Anharmonic zero-point energy of BrZnI

In dimensionless normal coordinates q ∈ ℝ⁴, without rotational and Coriolis terms, model BrZnI by H = Σωᵢ(pᵢ² + qᵢ²)/2 + V₃ + V₄ + 0.006Σqᵢ⁶, with pᵢ = −i∂ᵢ. In cm⁻¹, ω₁ = 366 (stretch), ω₂ = 177 (stretch), ω₃ = 74 (bend) and ω₄ = 74 (bend), and

V₃ = −4.4q₁³ − 21q₁²q₂ + 2.1q₁q₂² + 5.3(q₁q₃² + q₁q₄²) − 4q₂³ + 9.1(q₂q₃² + q₂q₄²),
V₄ = 0.44q₁⁴ + 1.1q₁²q₂² − 1.9(q₁²q₃² + q₁²q₄²) + 0.14q₂⁴ − 0.81(q₂²q₃² + q₂²q₄²) + 0.18(q₃⁴ + q₄⁴) + 0.36q₃²q₄².

These are the leading terms, rounded, of a fit to B3LYP/def2-TZVPP gradients, and the sextic wall is added by hand. Bound the lowest eigenvalue E. All claims are about this model, not about experiment.

Bounds, including any figure marked "at least", are rounded outwards (lower ones down, upper ones up), and the threshold for t is rounded up. Widths and percentages come from the printed numbers.

The wall is needed. Without it, the potential along q = t(0, −1, 1, 0) is 125.5t² − 5.1t³ − 0.49t⁴, negative beyond t = 11.7, so a wave packet moved out there has arbitrarily low energy.

The harmonic ground state has energy 345.5, plus ¾(0.44 + 0.14 + 0.36) + ¼(1.1 − 3.8 − 1.62 + 0.36) = −0.285 from V₄ and 0.045 from the wall. So E ≤ 345.26. At second order, V₃'s mean slopes lower this by 0.25²/732 + 7.4²/354 = 0.15477, and its three-quantum states by 0.31337 (0.12129 from q₁²q₂). The result, 344.79186, is no bound.

For polynomials Wᵢ(q), ‖(∂ᵢ + Wᵢ)ψ‖² ≥ 0 says that pᵢ² ≥ ∂ᵢWᵢ − Wᵢ². So E ≥ L if the potential plus Σωᵢ(∂ᵢWᵢ − Wᵢ²)/2 − L is a sum of squares. A semidefinite program finds W and Gram matrices of sizes 16, 8, 8 and 3, which are then made exact and checked. The slack is the distance from L to the best upper bound, 344.7885, relative to the 0.472 by which the harmonic state lies above that.

terms in Wᵢ | coefficients | L | slack | time
linear | 8 | 195.2 | 31700% | 200 ms
linear, and qᵢ², qᵢ³ | 14 | 315.4 | 6230% | 100 ms
any quadratic (without qᵢ³) | 22 | 277.6 | 14200% | 200 ms
cubic in qᵢ and one other mode | 42 | 344.739 | 10% | 200 ms
any cubic | 48 | 344.740 | 10% | 200 ms

Ritz's method gives E ≤ 345.105 with up to 2 quanta (15 states), 344.7892 with up to 4 quanta (70 states) and 344.7885 with up to 6 quanta (210 states). Up to 14 quanta change none of these digits.

The last certificate's largest terms are

W₁ ≈ 0.9992q₁ − 0.0462q₁q₂ − 0.012q₁² + 0.0099q₃² + 0.0099q₄²
W₂ ≈ 0.9996q₂ − 0.0445 + 0.0257q₃² + 0.0257q₄² − 0.023q₁²
W₃ ≈ 0.9947q₃ + 0.0617q₂q₃ + 0.0231q₁q₃ − 0.0097q₁²q₃ − 0.0037q₂²q₃
W₄ ≈ 0.9947q₄ + 0.0617q₂q₄ + 0.0231q₁q₄ − 0.0097q₁²q₄ − 0.0037q₂²q₄

To first order, −21q₁²q₂ calls for 2·(−21)/909 = −0.046 as the coefficient of q₁q₂ in W₁; the optimum has −0.046. The dual program is a relaxation: it minimizes the energy over moments of q that obey just these inequalities. The next table gives the fall in L when one Wᵢ alone is kept linear, and uncertified moments for linear W / cubic W / the best Ritz state.

mode | loss | ⟨q⟩ | ⟨q²⟩ | ⟨q⁴⟩
1 (366) | 48 | −0.063 / 0.001 / 0.001 | 0.811 / 0.503 / 0.502 | 66.61 / 0.73 / 0.76
2 (177) | 15 | −0.013 / 0.041 / 0.041 | 0.860 / 0.505 / 0.505 | 45.00 / 0.76 / 0.77
3 (74) | 0.29 | 0 | 1.247 / 0.504 / 0.504 | 95.67 / 0.79 / 0.76
4 (74) | 0.29 | 0 | 1.247 / 0.504 / 0.504 | 95.67 / 0.79 / 0.76

Of the first row's slack, the second row (one-mode terms) removes 80%, and the fourth (those and pairs of modes) 99.967%. For this model of BrZnI, 344.740 ≤ E ≤ 344.7885, a width of 0.014% of E. The harmonic value 345.5 is too high by at least 0.71, and the second-order one is too high by at least 0.0033. With the wall raised from 0.006, the same methods give [344.810, 344.881] (width 0.071) at 0.018 and [345.00, 345.20] (width 0.20) at 0.06.

Gaps and ratios use the printed bounds unless stated. Intermediate decimals and uncertified values are each rounded from full precision. The final lower bound is the row 'any cubic', and needs its whole certificate, not just the terms printed.